Superlattice of three kinds of layer, with ε₁, ε₂, ε₃, ε₄, ε₅, ε₆, ε₇, ε₈ and ε₉

An infinite stack has layers of kinds A, B and C. A bracket is 1 if the layers that end at i match it, forwards or backwards, and 0 otherwise, where a dot matches any layer. The energy is the sum over i of w = ε₁[B] + ε₂[C] + ε₃[AB] + ε₄[AC] + ε₅[BC] + ε₆[ABA] + ε₇[ABC] + ε₈[B.B] + ε₉[C.C]. Bound the least energy per layer, E₀, over all sequences, for (ε₁, ε₂, ε₃, ε₄, ε₅, ε₆, ε₇, ε₈, ε₉) = (−5, 2, 1, 7, 7, 4, 3, 6, 5), (−7, −2, −3, −6, 7, 2, 5, 5, 2) and (−3, 1, −1, 2, −2, 2, −1, 2, 1).

A sequence is a walk v → v′ on 9 states, the last two symbols, and w(x) is the cost of appending x. For any function u, u(v′) − u(v) telescopes, so E₀ ≥ min [w + u(v′) − u(v)] over all steps. Any cycle's mean cost is an upper bound, and the best u reaches the minimum mean cycle.

For (−5, 2, 1, 7, 7, 4, 3, 6, 5), no step is cheaper than appending B to AB, so E₀ ≥ −5. Howard's policy iteration chooses one step p from each state, at first the cheapest. It keeps the best cycle, reroutes the states that miss it, and solves u(v) = w − (cycle mean) + u(v′) along p. The next round takes the steps of least w + u(v′). The table gives each round's p, after rerouting, and its u.

v | w(A) | w(B) | w(C) | p₁ | u₁ | p₂ | u₂
AA | 0 | −4 | 9 | B | 0 | B | 0
AB | 5 | −5 | 12 | B | 2 | B | 2
AC | 7 | 2 | 2 | B | 6 | B | 6
BA | 0 | 2 | 9 | A | 2 | A | 2
BB | 1 | 1 | 9 | A | 5 | A | 5
BC | 7 | 8 | 2 | C | 10 | A | 9
CA | 0 | −4 | 14 | B | 0 | B | 0
CB | 4 | −5 | 14 | B | 2 | B | 2
CC | 7 | 2 | 7 | B | 6 | B | 6

Gaps are relative to the full range of the energy per layer, from the minimum to the maximum mean cycle, 13.
Round 1: repeating (BBAA) gives E₀ ≤ −2. The worst step, BC → CA, gives E₀ ≥ 7 − 10 = −3, a gap of 7.7%.
Round 2: repeating (BBAA) gives E₀ ≤ −2. Take u = u₂. Then no excess Δ = w + u(v′) − u(v) + 2 is negative:

v | u | Δ(A) | Δ(B) | Δ(C)
AA | 0 | 2 | 0 | 17
AB | 2 | 7 | 0 | 21
AC | 6 | 3 | 0 | 4
BA | 2 | 0 | 4 | 15
BB | 5 | 0 | 3 | 15
BC | 9 | 0 | 3 | 1
CA | 0 | 2 | 0 | 22
CB | 2 | 6 | 0 | 23
CC | 6 | 3 | 0 | 9

Δ vanishes along BB → BA → AA → AB → BB, which repeats (AABB), so E₀ = (ε₁ + ε₃)/2 = −2. No other cycle ties. A cheapest fault, …(AABB) AAABB (AABB)…, pays 2 on AA → AA. Now vary ε₅ alone. As E₀ is concave, certificates at the crossings and limits (not shown) prove the whole table.

a ground state | E₀ | range
(BC) | 4 + ε₅ | ε₅ ≤ −14
(BBC) | (2ε₅ − 2)/3 | −14 ≤ ε₅ ≤ −5
(BBCC) | (ε₅ − 3)/2 | −5 ≤ ε₅ ≤ −1
(AABB) | −2 | ε₅ ≥ −1

For (−7, −2, −3, −6, 7, 2, 5, 5, 2), no step is cheaper than appending B to AA, so E₀ ≥ −7 − 3 = −10.

v | w(A) | w(B) | w(C) | p₁ | u₁ | p₂ | u₂
AA | 0 | −10 | −8 | B | −16/5 | C | −18/5
AB | −1 | −7 | 10 | B | 0 | B | 0
AC | −6 | 0 | −2 | A | −12/5 | A | −12/5
BA | 0 | −5 | −8 | C | −18/5 | C | −18/5
BB | −3 | −2 | 5 | A | 1/5 | A | 1/5
BC | −6 | 5 | −2 | A | −12/5 | A | −12/5
CA | 0 | −10 | −6 | B | −16/5 | B | −16/5
CB | 2 | −7 | 7 | B | 0 | B | 0
CC | −6 | 0 | 0 | A | −12/5 | A | −12/5

Gaps are relative to the full range, 64/5.
Round 1: repeating (BACAB) gives E₀ ≤ −34/5. The worst step, AA → AC, gives E₀ ≥ −8 − 12/5 + 16/5 = −36/5, a gap of 3.1%.
Round 2: repeating (BACAB) gives E₀ ≤ −34/5. Take u = u₂. Then no excess Δ = w + u(v′) − u(v) + 34/5 is negative:

v | u | Δ(A) | Δ(B) | Δ(C)
AA | −18/5 | 34/5 | 2/5 | 0
AB | 0 | 11/5 | 0 | 72/5
AC | −12/5 | 0 | 46/5 | 24/5
BA | −18/5 | 34/5 | 27/5 | 0
BB | 1/5 | 0 | 24/5 | 46/5
BC | −12/5 | 0 | 71/5 | 24/5
CA | −16/5 | 32/5 | 0 | 8/5
CB | 0 | 26/5 | 0 | 57/5
CC | −12/5 | 0 | 46/5 | 34/5

Δ vanishes along AC → CA → AB → BB → BA → AC, which repeats (ABBAC), so E₀ = (2ε₁ + ε₂ + 2ε₃ + 2ε₄)/5 = −34/5. No other cycle ties. A cheapest fault, …(ABBAC) AC (ABBAC)…, pays 8/5 on CA → AC. Now vary ε₂ alone.

a ground state | E₀ | range
(C) | 2 + ε₂ | ε₂ ≤ −16
(ACC) | (2ε₂ − 10)/3 | −16 ≤ ε₂ ≤ −10
(AC) | (ε₂ − 10)/2 | −10 ≤ ε₂ ≤ −14/3
(ABBAC) | (ε₂ − 32)/5 | −14/3 ≤ ε₂ ≤ 7
(ABB) | −5 | ε₂ ≥ 7

For (−3, 1, −1, 2, −2, 2, −1, 2, 1), no step is cheaper than appending B to AC, so E₀ ≥ −3 − 2 = −5.

v | w(A) | w(B) | w(C) | p₁ | u₁ | p₂ | u₂
AA | 0 | −4 | 3 | B | −2 | B | −8/3
AB | 1 | −3 | −2 | B | 0 | C | −1
AC | 2 | −5 | 1 | B | −3 | B | −10/3
BA | 0 | −2 | 3 | B | 0 | B | −2/3
BB | −1 | −1 | −1 | A | 1 | C | 0
BC | 2 | −3 | 1 | B | −1 | B | −4/3
CA | 0 | −4 | 4 | B | −2 | B | −8/3
CB | −2 | −3 | 0 | B | 0 | B | −2/3
CC | 2 | −5 | 2 | B | −3 | B | −10/3

Gaps are relative to the full range, 16/3.
Round 1: repeating (BAB) gives E₀ ≤ −2. A worst step, AB → BC, gives E₀ ≥ −2 − 1 = −3, a gap of 19%.
Round 2: repeating (CBB) gives E₀ ≤ −7/3. Take u = u₂. Then no excess Δ = w + u(v′) − u(v) + 7/3 is negative:

v | u | Δ(A) | Δ(B) | Δ(C)
AA | −8/3 | 7/3 | 0 | 14/3
AB | −1 | 11/3 | 1/3 | 0
AC | −10/3 | 5 | 0 | 10/3
BA | −2/3 | 1/3 | 0 | 8/3
BB | 0 | 2/3 | 4/3 | 0
BC | −4/3 | 3 | 0 | 4/3
CA | −8/3 | 7/3 | 0 | 17/3
CB | −2/3 | 1/3 | 0 | 5/3
CC | −10/3 | 5 | 0 | 13/3

Δ vanishes along BC → CB → BB → BC, which repeats (BBC), so E₀ = (2ε₁ + ε₂ + 2ε₅ + ε₈)/3 = −7/3. No other cycle ties. A cheapest fault, …(BBC) BABC (BBC)…, pays 1/3 on CB → BA. Now vary ε₂ alone.

a ground state | E₀ | range
(C) | 1 + ε₂ | ε₂ ≤ −9
(BCC) | (2ε₂ − 6)/3 | −9 ≤ ε₂ ≤ −3
(BBCC) | (ε₂ − 5)/2 | −3 ≤ ε₂ ≤ −1
(BBC) | (ε₂ − 8)/3 | −1 ≤ ε₂ ≤ 2
(ABB) | −2 | ε₂ ≥ 2